Effective mass along ∇x from the ground state's density, in a body-centred tetragonal lattice with space group I4̄

In the infinite continuum, H = −∇² + (∇²√ρ)/√ρ has ground state √ρ, where

ρ = 1 + 0.25 C₁ − 0.35 C₂
C₁ = cos x cos z + cos y cos z
C₂ = cos(2x + y) sin z − cos(x − 2y) sin z

The coordinates are the phases of the reciprocal basis vectors, in which ∇² = ∂x² + ∂y² + 0.75∂z². For small k along ∇x the lowest band is φ|k|². Bound φ = m/m*, which is also a mean-field condensate's superfluid fraction at this density.

Bounds and percentage ranges are rounded outwards (lower limits down, upper ones up). Percentages come from the printed numbers.

For periodic u, the state √ρ exp(iκ(x + u)) has energy κ²J, where J = ⟨ρ|∇(x + u)|²⟩ is a mean over the cell. The best u is exact to order κ², so φ = min J. Subdividing the cell proves 0.24 ≤ ρ ≤ 1.76, so φ ≥ 0.24. By Cauchy–Schwarz, any conserved current also gives a lower bound. A uniform one gives φ ≥ 1/⟨1/ρ⟩ ≥ 0.88, and straight streamlines (Leggett) the mean of each line's harmonic mean, φ ≥ 0.90. At fixed x, ρ averages to 1, so no u(x) improves on φ ≤ 1.

Any u has a residual r = ∇·ρ∇(x + u), and correcting it would lower J by exactly ⟨r (−∇·ρ∇)⁻¹ r⟩. Replacing ρ there by its extremes puts the minimum between J − R/0.24 and J − R/1.76, where R = ⟨r (−∇²)⁻¹ r⟩. These 25 waves are needed, with −∇²f = tf:

wave | t | mean square
f₁ = sin x cos z | 1.75 | 1/4
f₂ = sin(2x + y) sin z | 5.75 | 1/4
f₃ = sin(x − 2y) sin z | 5.75 | 1/4
f₄ = sin(x + y) | 2 | 1/2
f₅ = sin(x − y) | 2 | 1/2
f₆ = sin 2x | 4 | 1/2
f₇ = sin(x + y) sin 2z | 5 | 1/4
f₈ = sin(x + y) cos 2z | 5 | 1/4
f₉ = sin(x − y) sin 2z | 5 | 1/4
f₁₀ = sin(x − y) cos 2z | 5 | 1/4
f₁₁ = sin 2x sin 2z | 7 | 1/4
f₁₂ = sin 2x cos 2z | 7 | 1/4
f₁₃ = sin 2y sin 2z | 7 | 1/4
f₁₄ = sin(3x − y) | 10 | 1/2
f₁₅ = sin(x + 3y) | 10 | 1/2
f₁₆ = sin(2x + 2y) sin 2z | 11 | 1/4
f₁₇ = sin(2x − 2y) sin 2z | 11 | 1/4
f₁₈ = sin(3x + y) sin 2z | 13 | 1/4
f₁₉ = sin(3x − y) cos 2z | 13 | 1/4
f₂₀ = sin(x + 3y) cos 2z | 13 | 1/4
f₂₁ = sin(x − 3y) sin 2z | 13 | 1/4
f₂₂ = sin(4x + 2y) | 20 | 1/2
f₂₃ = sin(2x − 4y) | 20 | 1/2
f₂₄ = sin(4x + 2y) cos 2z | 23 | 1/4
f₂₅ = sin(2x − 4y) cos 2z | 23 | 1/4

∇x·∇C₁ = −f₁ and ∇x·∇C₂ = −2 f₂ + f₃. So u = 0 has r = −0.25 f₁ + 0.7 f₂ − 0.35 f₃ and R = 0.25²×(1/4)/1.75 + 0.7²×(1/4)/5.75 + 0.35²×(1/4)/5.75 ≈ 0.03556, giving 0.851 ≤ φ ≤ 0.980, which gains nothing from below. Next vary u in f₁, f₂ and f₃.

−∇·(C₁∇f₁) = (1/4) f₄ + (1/4) f₅ + (1/2) f₆ + (5/8) f₈ + (5/8) f₁₀ + (7/8) f₁₂
−∇·(C₂∇f₁) = −(1/8) f₇ − (3/8) f₁₃ − (7/8) f₁₇ + (9/8) f₁₈
−∇·(C₁∇f₂) = (9/8) f₇ + (11/8) f₁₁ + (15/8) f₁₆ + (17/8) f₁₈
−∇·(C₂∇f₂) = −(5/4) f₁₄ − (5/4) f₁₅ + (13/8) f₁₉ + (13/8) f₂₀ + (5/2) f₂₂ − (23/8) f₂₄
−∇·(C₁∇f₃) = (9/8) f₉ − (11/8) f₁₃ + (15/8) f₁₇ + (17/8) f₂₁
−∇·(C₂∇f₃) = (5/4) f₁₄ − (5/4) f₁₅ − (13/8) f₁₉ + (13/8) f₂₀ − (5/2) f₂₃ + (23/8) f₂₅

With coefficients c₁, c₂ and c₃, J = 1 + 0.125 c₁ − 0.35 c₂ + 0.175 c₃ + 0.4375 c₁² + 1.4375 c₂² + 1.4375 c₃². Near its minimum, u = −0.14 f₁ + 0.12 f₂ − 0.06 f₃ has J ≈ 0.96445 and
r = −0.005 f₁ + 0.01 f₂ − 0.005 f₃ + 0.00875 f₄ + 0.00875 f₅ + 0.0175 f₆ − 0.027625 f₇ + 0.021875 f₈ + 0.016875 f₉ + 0.021875 f₁₀ − 0.04125 f₁₁ + 0.030625 f₁₂ − 0.00225 f₁₃ − 0.07875 f₁₄ − 0.02625 f₁₅ − 0.05625 f₁₆ + 0.071 f₁₇ − 0.118875 f₁₈ + 0.102375 f₁₉ + 0.034125 f₂₀ + 0.031875 f₂₁ + 0.105 f₂₂ + 0.0525 f₂₃ − 0.12075 f₂₄ − 0.060375 f₂₅.
Then R ≈ 0.00187 (its largest parts being 17% from f₁₄, 15% from f₂₂ and 15% from f₁₈), so 0.9566 ≤ φ ≤ 0.9634. The best u has the symmetry of ∇x·∇ρ, and all such waves up to a cutoff give:

symmetrized waves in u | J ≤ | φ ≥ | φ ≤ | width/(1 − φ) | time
20 with t ≤ 5.75 | 0.9643 | 0.9569 | 0.9633 | 17% | 5 ms
50 with t ≤ 11.75 | 0.9636 | 0.9586 | 0.9630 | 12% | 2 ms
114 with t ≤ 20 | 0.9626 | 0.9611 | 0.9624 | 3.4% | 7 ms
260 with t ≤ 35.75 | 0.96219 | 0.96204 | 0.96217 | 0.34% | 13 ms
362 with t ≤ 45 | 0.962175 | 0.962063 | 0.962160 | 0.26% | 53 ms

So 1.03932 ≤ m*/m ≤ 1.03944. Second order in ρ − 1 gives 1 − 0.03556, which is provably too high, by 6.0% to 6.3% of 1 − φ. Along ∇z, φ lies in [0.9772, 0.9773], so that direction is lighter.

Changing the modulation gives:

ρ | second order | certified φ
1 + 0.125 C₁ − 0.175 C₂ | 0.9911 | [0.9909, 0.9910]
1 − 0.35 C₂ | 0.9734 | [0.9719, 0.9721]
1 + 0.25 C₁ | 0.9911 | [0.9908, 0.9909]